Two qubits with ZZ coupling, and one mode with anisotropic coupling

With Pauli matrices X, Y, Z and an untruncated oscillator a, in units of a's quantum,
H = 0.5(Z₁ + Z₂) + Z₁Z₂ + a†a + [(0.5X₁ − 0.25iY₁)a† + h.c.].
Bound the ground energy E from below, by sums of squares and by constraints on the ground state's moments.

Bounds are rounded outwards (lower ones down, upper ones up). Gaps and percentages come from the printed numbers, unless stated otherwise.

H is real and commutes with Z₂ and Z₁(−1)^(a†a). A Ritz state with up to 6 quanta gives E ≤ −1.25690836, which is S ≈ 0.257 below the uncoupled level at −1.000. Dropping the square A†A with A = 0.5X₁ − 0.25iY₁ + a leaves −0.3125 + 0.25Z₁ + 0.5Z₂ + Z₁Z₂, so E ≥ −1.5625, a gap of 1.2 S.

Any other squares A†A may be dropped too, if what remains acts on the qubits alone. Letting A combine a, a† and qubit operators of the same symmetry gives −1.2899, closing 89% of that gap. Further terms in A, the best pair first, with the runners-up in brackets:
Z₁a and Z₁a†: −1.25746, 99.8% closed (in their place, the pair with Z₁Z₂a would reach about −1.25746 and that with Z₂a −1.28987).

Pruned and rounded, such a certificate is H = R + Σ Qᵢⱼvᵢ†vⱼ, with Q positive semidefinite and given by its lower triangle:
v = (iY₁, X₁Z₂, a, a†, Z₁a, Z₁a†),
Q = [0.47; −0.29, 0.23; −0.13, 0.09, 0.1; 0.12, −0.09, −0.04, 0.04; 0.38, −0.09, −0.04, 0.04, 0.82; 0.12, −0.09, −0.04, 0.04, 0.04, 0.04].
Expanding reproduces H's terms with oscillators, here up to adjoints:
X₁a: 0.38 + 0.12 = 0.5
iY₁a: 0.13 + 0.12 = 0.25
a†a: 0.1 + 0.04 + 0.82 + 0.04 = 1
X₁Z₂a: 0.09 − 0.09 = 0
iY₁Z₂a: 0.09 − 0.09 = 0
a²: −0.04 + 0.04 = 0
Z₁a²: −0.04 + 0.04 = 0
Z₁a†a: −2·0.04 + 2·0.04 = 0
What remains is R = −0.78 + 0.42Z₁ + 0.5Z₂ + 0.42Z₁Z₂, whose lowest eigenvalue gives E ≥ −1.28. This short version closes 92% of the first gap.

Allowing every A that is linear in the oscillator is the same as minimizing ⟨H⟩ over moments of degree 2 with all ⟨A†A⟩ ≥ 0, and gives −1.25746. An eigenstate also has ⟨[H, O]⟩ = 0, which that optimum violates. Of the most violated cases, these four gain most, with shares from unrounded bounds:
[H, X₁a] = −0.5 − 0.25Z₁ − X₁a + iY₁a + 2iY₁Z₂a + 0.5(Z₁a² − Z₁a†a) has the mean 0.0085. Imposed alone, it closes 5.6% of what is left.
[H, X₁Z₂a] = −0.5Z₂ − 0.25Z₁Z₂ + 2iY₁a − X₁Z₂a + iY₁Z₂a + 0.5(Z₁Z₂a² − Z₁Z₂a†a) has the mean −0.0085. Imposed alone, it closes 5.6% of what is left.
[H, iY₁a] = −0.25 − 0.5Z₁ + X₁a − iY₁a + 2X₁Z₂a − Z₁a² − Z₁a†a has the mean −0.0085. Imposed alone, it closes 3.2% of what is left.
[H, iY₁Z₂a] = −0.25Z₂ − 0.5Z₁Z₂ + 2X₁a + X₁Z₂a − iY₁Z₂a − Z₁Z₂a² − Z₁Z₂a†a has the mean 0.0085. Imposed alone, it closes 3.2% of what is left.
A ground state has ⟨O†[H, O]⟩ ≥ 0 as well, since O cannot lower its energy. One case limits the fourth moment:
O = a²: ⟨X₁a†²a − 0.5iY₁a†²a + 2a†²a²⟩ ≤ 0.

In the table O runs over the products whose commutator fits the degree, and ⟨Oᵢ†[H, Oⱼ]⟩ is a positive matrix.
constraints | moments | lower bound | gap/S | time
degree 2: squares | 15 | −1.25746 | 0.0021 | 10 ms
and [H, O] | 15 | −1.25727 | 0.0014 | 20 ms
and O†[H, O] | 15 | −1.25727 | 0.0014 | 40 ms
degree 4: squares alone | 35 | −1.25746 | 0.0021 | 40 ms
and O†[H, O] for O = a² | 35 | −1.25690922 | 3.3e-6 | 30 ms
and [H, O] | 35 | −1.25690895 | 2.3e-6 | 30 ms
and O†[H, O] | 35 | −1.25690838* | 7.8e-8 | 60 ms
*Proved, but the solver was too inaccurate to tell whether these constraints give more.
Squares of degree 4 alone gain nothing, as their quartic terms cannot cancel. The solver's residuals are bounded with the ground state's ‖aᵏψ‖ ≤ 0.75ᵏ, which follows from taking those powers for O. Maximizing ⟨H⟩ under the last row's constraints gives E ≤ −1.2569083 with no trial state.

With ⟨H⟩ held below the Ritz bound, the sixth row encloses these moments of the equal mixture of ground states:
moment | first row's optimum (uncertified) | proved
⟨Z₁⟩ | 0.789 | [0.7901, 0.7902]
⟨Z₂⟩ | −1.000 | [−1.0000, −0.9999]
⟨Z₁Z₂⟩ | −0.789 | [−0.7902, −0.7901]
⟨X₁a⟩ | −0.339 | [−0.3357, −0.3356]
⟨iY₁a⟩ | −0.278 | [−0.2791, −0.2790]
⟨a²⟩ | 0.100 | [0.0980, 0.0981]
⟨a†a⟩ | 0.115 | [0.1133, 0.1134]